Covering a molecule with small reduced density matrices: 10 electrons in 8 orbitals of performic acid with its O1–C bond stretched to 2.85 Å

Performic acid (CH₂O₃, SMILES O=COO, with its heavy atoms numbered from the left), with its O1–C bond stretched from 1.20 to 2.85 Å. It lies in the xy plane. Bond lengths in Å: C–O3 1.32; C–H5 1.10. We keep 10 electrons in 8 delocalized RHF/cc-pVDZ orbitals, named by their main parts, and freeze the other 22. Filled in the mean field: 1 = s(O1), 2 = sp(C) + σ(C–H5), 3 = p(O1), 4 = pz(O1), 5 = sp(C) − σ(C–H5). Empty: 6 = p′(O1), 7 = πz*(C–O3), 8 = σ*(C–H5).

H = Σ h_pq E_pq + ½ Σ (pq|rs)(E_pq E_rs − δ_qr E_ps), where E_pq = a_p†a_q + b_p†b_q, and a and b annihilate up and down electrons. Our bounds are for this finite model, defined by these rounded integrals, with h_pq = h_qp, (pq|rs) = (qp|rs) = (rs|pq) and all others zero. Repulsion integrals under 8 were replaced by their mean field. All energies are in millihartree.
h11 = −5571, h22 = −3341, h33 = −4890, h44 = −4897, h55 = −3197, h66 = −4896, h77 = −2788, h88 = −2346, h12 = 47, h15 = 74, h16 = 87, h25 = −144, h26 = −30, h28 = −275, h35 = 72, h47 = 53, h56 = 246, h58 = 106, h68 = 109
(11|11) = 798, (11|22) = 168, (11|33) = 767, (11|44) = 770, (11|55) = 222, (11|66) = 759, (11|77) = 177, (11|88) = 160, (22|22) = 671, (22|33) = 167, (22|44) = 166, (22|55) = 469, (22|66) = 183, (22|77) = 495, (22|88) = 618, (33|33) = 795, (33|44) = 718, (33|55) = 218, (33|66) = 708, (33|77) = 175, (33|88) = 159, (44|44) = 800, (44|55) = 218, (44|66) = 711, (44|77) = 175, (44|88) = 159, (55|55) = 558, (55|66) = 241, (55|77) = 492, (55|88) = 453, (66|66) = 779, (66|77) = 193, (66|88) = 174, (77|77) = 572, (77|88) = 469, (88|88) = 632
(13|13) = 156, (14|14) = 157, (16|16) = 153, (25|25) = 71, (27|27) = 60, (28|28) = 128, (34|34) = 40, (36|36) = 39, (46|46) = 39, (56|56) = 21, (57|57) = 43, (58|58) = 56, (78|78) = 27
(11|12) = −10, (11|15) = −22, (11|25) = 25, (11|26) = −8, (11|28) = 12, (11|35) = −21, (11|47) = −11, (11|56) = −73, (11|58) = −12, (11|68) = −24, (22|15) = 9, (22|16) = −17, (22|25) = −56, (22|26) = 9, (22|28) = 49, (22|35) = 8, (22|56) = 52, (22|58) = 27, (22|68) = 18, (33|12) = −9, (33|15) = −21, (33|25) = 24, (33|28) = 11, (33|35) = −22, (33|47) = −10, (33|56) = −67, (33|58) = −12, (33|68) = −22, (44|12) = −9, (44|15) = −21, (44|25) = 24, (44|28) = 11, (44|35) = −19, (44|47) = −12, (44|56) = −67, (44|58) = −11, (44|68) = −22, (55|15) = 13, (55|16) = −26, (55|25) = 51, (55|26) = 19, (55|28) = 66, (55|35) = 12, (55|56) = 56, (55|58) = −53, (66|12) = −9, (66|15) = −18, (66|25) = 28, (66|26) = −8, (66|28) = 15, (66|35) = −18, (66|47) = −9, (66|56) = −73, (66|58) = −14, (66|68) = −24, (77|15) = 10, (77|16) = −19, (77|25) = 26, (77|26) = 18, (77|28) = 105, (77|35) = 10, (77|56) = 54, (77|58) = −42, (88|15) = 8, (88|16) = −16, (88|25) = −65, (88|28) = 10, (88|35) = 8, (88|56) = 50, (88|58) = 28, (88|68) = 17
(15|16) = −21, (25|26) = 11, (25|28) = 37, (25|58) = −25, (26|28) = 12, (27|57) = 30, (27|67) = 8, (27|78) = 33, (28|56) = 11, (28|58) = −51, (57|67) = 9, (57|78) = 9, (58|68) = 9

We want to raise a lower bound on the energy E of the lowest singlet by treating small clusters of orbitals exactly. Which clusters should they be, and how much does it matter that they agree where they overlap? The variational 2-RDM (two-electron reduced density matrix) lower bound, or bootstrap, is a semidefinite program. Its unknowns are the one- and two-body moments (expectation values), and it minimizes ⟨H⟩ under conditions that the true state meets. The moments that it finds, the minimizer, need not be those of any state. They can be taken real, and averaged over spin rotations and the changes of orbitals' signs that leave H unchanged. We start with the sum rules ⟨N⟩ = 10, ⟨E_pq N⟩ = 10⟨E_pq⟩ and ⟨S²⟩ = 0, and with ⟨O†O⟩ ≥ 0 for every O that removes two electrons (the P condition), adds two (Q) or moves one (G). At each step we try several further conditions, and keep the cheapest that gains at least half as much as the best.

For orbital 1, say, α1 = a1†a1, β1 = b1†b1, α1′ = 1 − α1, n1 = E11, m1 = 2 − n1, S1 is its spin, and s1 and d1 project on single and double occupation. A configuration lists the number of electrons in each orbital. The upper bound comes from a trial state, here the lowest singlet eigenvector, at −25541.992. Its main configurations, with their weights rounded down, are 22222000 77.8%, 22202200 13.0%, 22022200 6.2%, 22220020 0.51%, 20222002 0.35%, 22122100 0.29%. Numbers are computed in floating point unless they are called proved. Proved bounds are rounded outwards. Unproved energies and gains can be off by 1 in their last digit, as we round them so that they add up. Working uses the printed numbers, an expectation value given without working uses the unrounded moments, and a 0 may be a small number rounded.

Step 1. P, Q and G give −25559.344, which leaves a gap of 17.352. We show a few of the moments, rounded, in units of 10⁻⁴. We mostly pick ones that differ a lot from the trial state's, or that a test below depends on.
moment | meaning | trial state | minimizer
d8 | σ*(C–H5) doubly occupied | 87 | 134
m5 | holes in orbital 5 | 256 | 4625
m2n7 | holes in orbital 2 times electrons in πz*(C–O3) | 159 | 624
m2n8 | holes in orbital 2 times electrons in σ*(C–H5) | 242 | 512
S5·S6 | spin correlation of orbital 5 and p′(O1) | −12 | −2088
S7·S8 | spin correlation of πz*(C–O3) and σ*(C–H5) | 0 | 36
E65 | an electron from orbital 5 to p′(O1) | −213 | −2169
Against the trial state, the minimizer changes the terms of H that move no electrons by +37.87. Among the others, it saves most on moving an electron from orbital 5 to p′(O1) (−48.78).
With K = n6 + n7 + n8 electrons excited, ⟨K(K − 1)⟩/⟨K⟩ would be 1 for double excitations alone. It is 1.08 in the trial state and 1.27 in the minimizer, whose excitations come in larger bunches.

Erdahl's T1 condition is ⟨O†O + OO†⟩ ≥ 0 for any sum O of products of three annihilators. The three-body terms cancel. T2 is like T1, but for products of a creator followed by two annihilators. The negative eigenvalues of the whole T1 matrix, over spin orbitals, add up to −6205 in those units, with most weight on products of the orbitals 567 (16%), 557 (11%), 577 (8%) and 278 (7%). Those of T2 add up to −48002, led by 6†57 (5%), 4†57 (5%), 5†46 (4%) and 5†34 (4%).

To find the numbered tests, we scan thousands of simple inequalities at the minimizer, and pick a few that it breaks, favouring short ones with a large estimated gain.

(1) The spin of πz*(C–O3) can couple to σ*(C–H5) only while that holds one electron, and S7·S8 is −¾ in a singlet and ¼ in a triplet. So S7·S8 ≤ ¼ s8.
⟨¼ s8 − S7·S8⟩ = ¼(10) − 36 = −33.5, which is impossible. The trial state gives 1.3.

(2) X = β7 + α8 − α2′ takes integer values, so X(X − 1) ≥ 0.
⟨½X(X − 1)⟩ = ⟨α2′ − α2′β7 − α2′α8 + β7α8⟩ = 175 − 156 − 128 + 66 = −43, which is impossible. The trial state gives 0.6.

We can ask that a few orbitals have a positive reduced density matrix, with only the electron numbers and spins that the other orbitals can complete. Its higher moments are new unknowns, shared with any other condition on those orbitals.
A condition's cost is its number of Lagrange multipliers: one for an equation or inequality, and r(r + 1)/2 for each spin block with r rows, which makes 6304 for P, Q and G. Its least eigenvalue is that of its matrix at the current minimizer, in the moments' units, with a row for each distinct product of operators. Its gain is the rise in the bound when we add it and solve again. A density matrix has a row for each allowed state. Higher moments are chosen to make the least eigenvalue as large as possible, even where kept conditions share them.
We rank the small sets of orbitals by an estimate of their gain, and try the leading ones and a few others. Once we have kept two sets of four orbitals, we rank only sets of three, and try a set of four only if a test points to it or it was a runner-up in the last step.
condition | cost | least eigenvalue | gain
density matrix of {7,8} | 15 | −17 | 0.229
density matrix of {2,5,8} | 105 | −6.1 | 2.988
density matrix of {2,7,8} | 105 | −7.6 | 2.744
density matrix of {5,6,7} | 105 | −45 | 4.560
density matrix of {5,6,8} | 105 | −4.8 | 0.599
density matrix of {2,5,6,8} | 902 | −3.9 | 6.281
density matrix of {4,5,6,7} | 902 | −23 | 5.654
We keep the density matrix of {5,6,7}, and the gap falls to 12.792.

T2′ extends T2 by letting each of its two squares add its own single annihilators, on any of the same orbitals, to O. Braces limit O to some orbitals. Doublet or quartet limits O to that spin. Occupation probabilities are only the diagonal of a density matrix: each pattern of up and down electrons on the orbitals gets a nonnegative probability. Three-positivity is ⟨O†O⟩ ≥ 0 for every O with terms of degree one and three, with the three-body moments as new unknowns.
How much of that density matrix was needed? Each of these follows from it, and is tried in its place.
condition | cost | least eigenvalue | gain | part of its gain
occupation probabilities of {5,6,7} | 36 | 0.34 | 0.000 | 0%
T1 on {5,6,7} | 37 | −491 | 2.414 | 53%
quartet T2 on {5,6,7} | 45 | −466 | 0.732 | 16%
density matrices of {5,6}, {5,7} and {6,7} | 45 | 9.4 | 0.000 | 0%
T2′ on {5,6,7} | 606 | −468 | 2.089 | 46%
T1 on {5,6,7} plus T2′ on {5,6,7} | 643 | – | 3.430 | 75%
three-positivity on {5,6,7} | 1094 | −248 | 4.431 | 97%

Step 2.
moment | meaning | trial state | minimizer
m5 | holes in orbital 5 | 256 | 3834
m2n7 | holes in orbital 2 times electrons in πz*(C–O3) | 159 | 725
m2n8 | holes in orbital 2 times electrons in σ*(C–H5) | 242 | 508
S5·S6 | spin correlation of orbital 5 and p′(O1) | −12 | −1853
E65 | an electron from orbital 5 to p′(O1) | −213 | −1897

(3) X = α7 + β7 + β8 − α2′ − β2′ takes integer values, so X(X − 1) ≥ 0.
⟨½X(X − 1)⟩ = ⟨α2′ + β2′ + α2′β2′ − α2′α7 − β2′α7 − α2′β7 − β2′β7 − α2′β8 − β2′β8 + α7β7 + α7β8 + β7β8⟩ = 206 + 206 + 176 − 178 − 184 − 184 − 178 − 127 − 126 + 130 + 67 + 81 = −111, which is impossible. The trial state gives 116.

(4) This tests the amplitude for moving an electron from orbital 2 to σ*(C–H5) with the T1 operators u = a2b7a8, v = a2b2a7 and w = a5b7a8, writing (u,v) for ⟨u†v + vu†⟩.
(u,u) = ⟨α2β7α8 + α2′β7′α8′⟩ = ⟨α2′ − α2′β7 − α2′α8 + β7α8⟩ = 206 − 184 − 126 + 67 = −37, which is already impossible
(v,v) = ⟨α2β2α7 + α2′β2′α7′⟩ = ⟨α7 + α2′β2′ − α2′α7 − β2′α7⟩ = 1874 + 176 − 178 − 184 = 1688
(w,w) = ⟨α5β7α8 + α5′β7′α8′⟩ = ⟨α5′ − α5′β7 − α5′α8 + β7α8⟩ = 1917 − 1168 − 99 + 67 = 717
(u,v) = ⟨a8†b7†b2a7⟩ = −186
(u,w) = ⟨−a5†a2 + a5†a2β7 + a5†a2α8⟩ = −(−213) + (−168) + 32 = 77
(v,w) = 0
For O = 9u + v − w, (O,O) = 81(−37) + 1688 + 717 + 18(−186) − 18(77) − 2(0) = −5326, which is impossible. The trial state gives 152.

An independent density matrix keeps its higher moments to itself, which matters only if it has two or more orbitals in common with another.
condition | cost | least eigenvalue | gain if independent | gain
density matrix of {1,2,5} | 105 | −2.4 | – | 0.079
density matrix of {2,5,6} | 105 | −12 | 1.099 | 1.181
density matrix of {2,5,8} | 105 | −7.1 | – | 2.422
density matrix of {2,7,8} | 105 | −6.8 | – | 2.423
density matrix of {2,5,6,8} | 902 | −3.8 | 5.607 | 5.773
density matrix of {2,5,7,8} | 902 | −2.5 | 5.651 | 6.373
We keep the density matrix of {2,5,7,8}, and the gap falls to 6.419.

Step 3.
moment | meaning | trial state | minimizer
m5 | holes in orbital 5 | 256 | 2438
m5n8 | holes in orbital 5 times electrons in σ*(C–H5) | 119 | 230
S5·S6 | spin correlation of orbital 5 and p′(O1) | −12 | −1087
E65 | an electron from orbital 5 to p′(O1) | −213 | −1297
E65n8 | an electron from orbital 5 to p′(O1), times electrons in σ*(C–H5) | −2 | −80

The negative eigenvalues of T1 add up to −3029, led by 567 (15%), 577 (9%), 557 (8%) and 238 (6%). Those of T2 add up to −18358, led by 6†57 (6%), 4†57 (5%), 5†46 (5%) and 3†57 (4%).

(5) This tests the amplitude for moving an electron from orbital 5 to p′(O1) with the T1 operators u = a2a5b8 and v = a2a6b8.
(u,u) = ⟨α2α5β8 + α2′α5′β8′⟩ = ⟨β8 + α2′α5′ − α2′β8 − α5′β8⟩ = 119 + 29 − 79 − 57 = 12
(v,v) = ⟨α2α6β8 + α2′α6′β8′⟩ = ⟨α2′ − α2′α6 − α2′β8 + α6β8⟩ = 165 − 118 − 79 + 74 = 42
(u,v) = ⟨−a6†a5α2′ + a6†a5β8⟩ = −25 + (−22) = −47
For O = 2u + v, (O,O) = 4(12) + 42 + 4(−47) = −98, which is impossible. The trial state gives 49.

condition | cost | least eigenvalue | gain if independent | gain
density matrix of {2,5,6} | 105 | −4.9 | 0.355 | 0.532
density matrix of {4,5,6} | 105 | −17 | 0.065 | 0.066
density matrix of {4,5,8} | 105 | −0.70 | 0.009 | 0.011
density matrix of {5,6,8} | 105 | −1.7 | 0.118 | 0.149
density matrix of {2,5,6,7} | 902 | −2.7 | 3.081 | 3.417
density matrix of {2,5,6,8} | 902 | −2.0 | 1.917 | 2.232
We keep the density matrix of {2,5,6,7}, and the gap falls to 3.002.

Step 4.
moment | meaning | trial state | minimizer
m5 | holes in orbital 5 | 256 | 1290
m5n6 | holes in orbital 5 times electrons in p′(O1) | 140 | 1450
S4·S7 | spin correlation of pz(O1) and πz*(C–O3) | −9 | −520
E65 | an electron from orbital 5 to p′(O1) | −213 | −846
E65n8 | an electron from orbital 5 to p′(O1), times electrons in σ*(C–H5) | −2 | −98
Against the trial state, the minimizer changes the terms of H that move no electrons by +11.36. Among the others, it saves most on moving an electron from orbital 5 to p′(O1) (−11.78).

(6) This tests the amplitude for moving an electron from orbital 5 to p′(O1) with the T1 operators u = a2a5b8, v = a2a6b8 and w = a5a6b8.
(u,u) = ⟨α2α5β8 + α2′α5′β8′⟩ = ⟨β8 + α2′α5′ − α2′β8 − α5′β8⟩ = 110 + 15 − 72 − 48 = 5
(v,v) = ⟨α2α6β8 + α2′α6′β8′⟩ = ⟨α2′ − α2′α6 − α2′β8 + α6β8⟩ = 121 − 64 − 72 + 54 = 39
(w,w) = ⟨α5α6β8 + α5′α6′β8′⟩ = ⟨α5′ − α5′α6 − α5′β8 + α6β8⟩ = 645 − 519 − 48 + 54 = 132
(u,v) = ⟨−a6†a5α2′ + a6†a5β8⟩ = −3 + (−25) = −28
(u,w) = ⟨a6†a2α5′ − a6†a2β8⟩ = 12 − (−2) = 14
(v,w) = ⟨−a5†a2 + a5†a2α6 + a5†a2β8⟩ = −(−60) + (−34) + 39 = 65
For O = 5u + 4v − 2w, (O,O) = 25(5) + 16(39) + 4(132) + 40(−28) − 20(14) − 16(65) = −1163, which is impossible. The trial state gives 198.

condition | cost | least eigenvalue | gain if independent | gain
density matrix of {1,3,8} | 105 | −1.6 | – | 0.011
density matrix of {3,5,7} | 105 | −10 | 0.209 | 0.222
density matrix of {4,6,8} | 105 | −1.4 | – | 0.031
density matrix of {5,6,8} | 105 | −2.1 | 0.080 | 0.095
density matrix of {2,5,6,8} | 902 | −1.0 | 1.546 | 1.867
We keep the density matrix of {2,5,6,8}, and the gap falls to 1.135.

Step 5.
moment | meaning | trial state | minimizer
n7 | electrons in πz*(C–O3) | 264 | 814
S4·S7 | spin correlation of pz(O1) and πz*(C–O3) | −9 | −283
S5·S6 | spin correlation of orbital 5 and p′(O1) | −12 | −253
E53 | an electron from p(O1) to orbital 5 | 95 | 135
E65 | an electron from orbital 5 to p′(O1) | −213 | −519

The negative eigenvalues of T1 add up to −931, led by 567 (13%), 466 (10%), 577 (9%) and 367 (7%). Those of T2 add up to −6161, led by 6†57 (6%), 4†57 (6%), 3†57 (5%) and 5†46 (4%).

condition | cost | least eigenvalue | gain if independent | gain
density matrix of {1,4,6} | 105 | −0.08 | – | 0.005
density matrix of {1,5,6} | 105 | −0.10 | 0.032 | 0.033
density matrix of {3,5,7} | 105 | −6.7 | 0.107 | 0.114
density matrix of {3,7,8} | 105 | −0.11 | 0.000 | 0.000
We keep the density matrix of {3,5,7}, and the gap falls to 1.021.

These five additions cost 2916. Leaving out each addition in turn would lose 0.000, 1.796, 2.942, 1.759 and 0.114. So the density matrix of {5,6,7} could now be dropped. For comparison, P, Q and G would leave 4.860 with all of T1 at a cost of 15792, or 2.344 with all of T2′ at a cost of 164856.

For the conditions that we kept, the Lagrange multipliers write H as a constant plus terms with nonnegative expectation values (a sum-of-squares certificate, too long to print). Rounding them and the trial state, checking in exact arithmetic and rounding the result outwards proves −25543.015 ≤ E ≤ −25541.992.
Evaluating the certificate in the trial state shows where the remaining gap is, rounded so as to add up: 0.022 in P, 0.156 in Q, 0.480 in G, 0.040 in the density matrix of {2,5,7,8}, 0.192 in the density matrix of {2,5,6,7}, 0.086 in the density matrix of {2,5,6,8} and 0.045 in the density matrix of {3,5,7}. The other condition has under 0.001.